Ground state of 8 particles with the Riesz repulsion 1/r² on a cone

8 identical classical particles lie on the cone z = 2ρ, ρ ≤ 1 (ρ is the distance from the z axis). Each of the 28 pairs adds v = 1/r², with r the straight-line distance. Enclose the lowest energy E₀ over all configurations.

Bounds, including the cost of any other n, are rounded outwards (lower ones down, upper ones up) after allowing for numerical error, which can move even a round value. Gaps come from the printed bounds.

The tangent in r² at r = 1.89 gives v ≥ 0.55989 − 0.078371r² (rounded outwards). All points lie in a ball of squared radius 1.5625, so Σ_pairs r² ≤ 100, and E₀ ≥ 7.83. A regular 8-gon at ρ = 1 has the distances 0.765, 1.414, 1.848, 2. Unrounded, they give v = 1.70711, 0.500000, 0.292893, 0.250000, so E₀ ≤ 21.01.

The best of 600 numerical descents (point group Cs), with its particles grouped by place on the meridian, and with distances and energies from the unrounded positions:
particles | ρ | z | azimuths φ (°) | nearest r | Σv within
1 | 0 | 0 | – | 1.116 | 0
2 | 0.499 | 0.998 | 123 307 | 0.997 | 1.00527
5 | 1 | 2 | 0 70 145 215 286 | 1.15 | 5.00784
Pairs between rows add 1.60702 (1 with 2), 1.00000 (1 with 3), 4.93330 (2 with 3). The total, verified and rounded up, gives E₀ ≤ 13.5535.

Let K(x, x′) = Σ_m K_m(s, s′) cos m(φ − φ′), s being the place on the meridian. If each K_m is a positive semidefinite form in a few functions of s, then Σ_ij K, with i = j included, is a sum of squares. Subtracting it and sharing the one-body terms among the pairs gives E₀ ≥ 28 min [v − 2K(x, x′) + W(x) + W(x′)] with W = −K(x, x)/7. With functions adapted to the trial configuration above, a semidefinite program picks K at sampled positions, and the minimum is then bounded rigorously on small cells that cover all positions. Its dual, the relaxed optimum, is a pair distribution that no configuration need have. The table gives its (uncertified) particle count and mean z in zones cut midway between the rows above, omitting zones with under 0.01 and merging neighbours whose means nearly coincide. Gaps are relative to 8a|v′(a)| = 12.1, with a = 1.15 the median nearest distance.
functions for m = 0, 1, … | relaxed optimum | lower bound | gap | seconds
4 1 | 1 at ≈0, 7 at 2 | 10.39 | 26% | 5.0
5 2 1 | 0.97 at ≈0, 1.01 at 0.89, 6.02 at 2 | 12.46 | 9.0% | 6.8
6 4 2 2 1 | 1 at ≈0, 1.53 at 0.94, 5.47 at 2 | 13.418 | 1.1% | 9.0
8 6 4 3 3 2 1 | 1 at ≈0, 1.53 at 0.94, 5.47 at 2 | 13.418 | 1.1% | 8.3
11 8 7 6 5 4 3 2 2 1 | 1 at ≈0, 1.53 at 0.94, 5.47 at 2 | 13.4353 | 0.98% | 8.4

A harmonic costs nothing on a thin ring where its own sum vanishes. On the trial's largest row, the unrounded angles give Σ_ij cos m(φ − φ′) = 0.0009, 0.02, 0.03, 0.01, 24.75, 0.03, 0.22, 0.22, 0.07 for m = 1 to 9. Of the best kernel's gap of 0.1182 (with shares from unrounded values), 52% is the trial's Σ_ij K, led by m = 0 (46%). Passing from sampled positions to whole cells loses 2%, and the rest is pairs above the minimum.

The number n of particles with z < 1.5 is 3 in the trial and 2.53 in the best kernel's relaxed optimum. Once n is fixed, pairs with two, one or no particles there can have separate minima. For n = 3 a new kernel gives 3 × 0.5254972 + 15 × 0.5183816 + 10 × 0.4192082 ≥ 13.5442. One more kernel is made for n = 0 to 2 together and one for n = 4 to 8 together (25 s in all), and each n takes the best bound from any kernel, the earlier ones included:
n | E, at least
0 | 15.0134
1 | 14.6483
2 | 13.5936
3 | 13.5442
4 | 14.6006
5 | 15.6730
6 to 8 | 16.6095
Every ground state thus has n = 3, and any other n costs at least 0.04 more. In all, 13.5442 ≤ E₀ ≤ 13.5535, a gap of 0.077% against the tangent's 47%.